A moment hierarchy for spins 1 on a polyhedron of 24 triangles and 8 hexagons

All 30 sites have spin s = 1. H = Σ J Sᵢ·Sⱼ over 60 bonds:
J = 1 on the path 1–2–…–30, 1–3, 1–4, 1–10, 2–10, 2–23, 3–23, 4–6, 5–7, 5–25, 6–8, 7–25, 8–30, 9–11, 9–30, 11–13, 12–21, 12–22, 13–15, 14–16, 14–17, 15–29, 16–29, 17–19, 18–20, 18–27, 19–21, 20–27, 22–24, 24–26, 26–28, 28–30
It has 2.1×10¹⁴ states and 8 site symmetries. Enclose its ground-state energy E₀.

Bounds are rounded outwards (lower ones down, upper ones up). Gaps and percentages come from the printed bounds.

Luttinger–Tisza. The matrix J has det(x − J) = x³(x + 2)¹⁰(x − 4)(x² − x − 1)(x² + x − 1)(x² − 3x + 1)(x² − 5x + 5)(x⁴ − 4x³ − x² + 10x + 5)². Its lowest eigenvalue is −2 (10-fold), so J + μ ⪰ 0 for μ = 2. Then H + ½Σ μSᵢ² is a sum of squares, and E₀ ≥ −½Σ μ s(s+1) = −½(30×2×2) ≥ −60.000. With s² instead, unentangled states have ⟨H⟩ ≥ −30.000.

Or split H into solvable pieces and their symmetry images, and add up the minima. S(A) sums the spins on the sites A:
  0.5 S(1,2,10)² ≥ 0 [8 images]
  0.5 S(1,3,4)² ≥ 0; likewise S(4,5,6)², S(14,16,17)² and S(17,18,19)²
  0.5 S(8,9,30)² ≥ 0 [8 images]
Subtract the squares' s(s+1) terms, 30×2 = 60. So E₀ ≥ −60.

Singlets on 1–10, 2–23, 3–4, 5–25, 6–7, 8–30, 9–11, 12–21, 13–15, 14–17, 16–29, 18–27, 19–20, 22–24, 26–28 give E₀ ≤ −15×2 = −30.

Matrix-product states of spin 0 keeping 10, 30, 100 and 300 multiplets (40 s) certify E₀ ≤ −40.409, −41.716, −42.141 and −42.235. From below, minimize ⟨H⟩ over moments that obey ⟨O†O⟩ ≥ 0 for O in a growing span of operators, and two commutator conditions that any ground state meets. Quadratics are Sᵢ·Sⱼ, Sᵢ×Sⱼ and the symmetric traceless tensors SᵢᵃSⱼᵇ (also with i = j). Gaps are relative to the best trial energy, −42.235:
  the identity and the 30 spins, which is Luttinger–Tisza with the best μ (67 moments, <0.1 s): E₀ ≥ −60.000, gap 42%
  + quadratics on the 60 bonds (999 moments, 0.6 s): E₀ ≥ −47.054, gap 11%
  + ⟨[H, Sᵢ·Sⱼ×Sₖ]⟩ = 0 on connected sites, where it needs no new moments (999 moments, 0.8 s): no gain at this precision
  + ⟨[O†, [H, O]]⟩ ≥ 0 on bonds (999 moments, 1 s): E₀ ≥ −46.453, gap 10%
So −1.5485 ≤ E₀/30 ≤ −1.4078. Entanglement gains at least −30 + 42.235 = 12.235, and the enclosure's width, 4.218, is 34% of that.

The quadratics gain 12.946 in reaching −47.054. That bound falls to −47.785 (6% of the gain lost) without Sᵢ·Sⱼ, falls to −57.515 (81% of the gain lost) without Sᵢ×Sⱼ and barely changes without the tensors.

Uncertified mean ⟨Sᵢ·Sⱼ⟩ in the last relaxation (trial state in brackets), for 68 of the 435 pairs:
  distance 1: −0.612 (−0.621) on 8 pairs like 1–2, −0.694 (−0.625) on 4 pairs like 1–3, −0.811 (−0.744) on 8 pairs like 1–4, −0.881 (−0.741) on 8 pairs like 1–10, −0.870 (−0.770) on 8 pairs like 2–10, −0.719 (−0.687) on 8 pairs like 8–9, −0.702 (−0.668) on 8 pairs like 8–30
  distance 2: 0.097 (−0.169) on 4 pairs like 1–5
  distance 3: −0.371 (−0.308) on 8 pairs like 1–7
  distance 4: 0.194 (0.050) on 4 pairs like 1–14
The pieces' gap of 42% arises as the trial state's unrounded correlations give 0.5 S(1,2,10)² ≈ 0.87 against 0, 0.5 S(1,3,4)² ≈ 0.89 against 0 and 0.5 S(8,9,30)² ≈ 0.91 against 0.

With ⟨H⟩ at most the trial energy, quadratics and commutators certify that in any ground state ⟨Sᵢ·Sⱼ⟩, averaged over the 8 pairs like 1–2, is in [−1.439, 0.642], which leaves its sign open. Likewise S(S+1) ≤ 78.2, so the total spin is at most 8.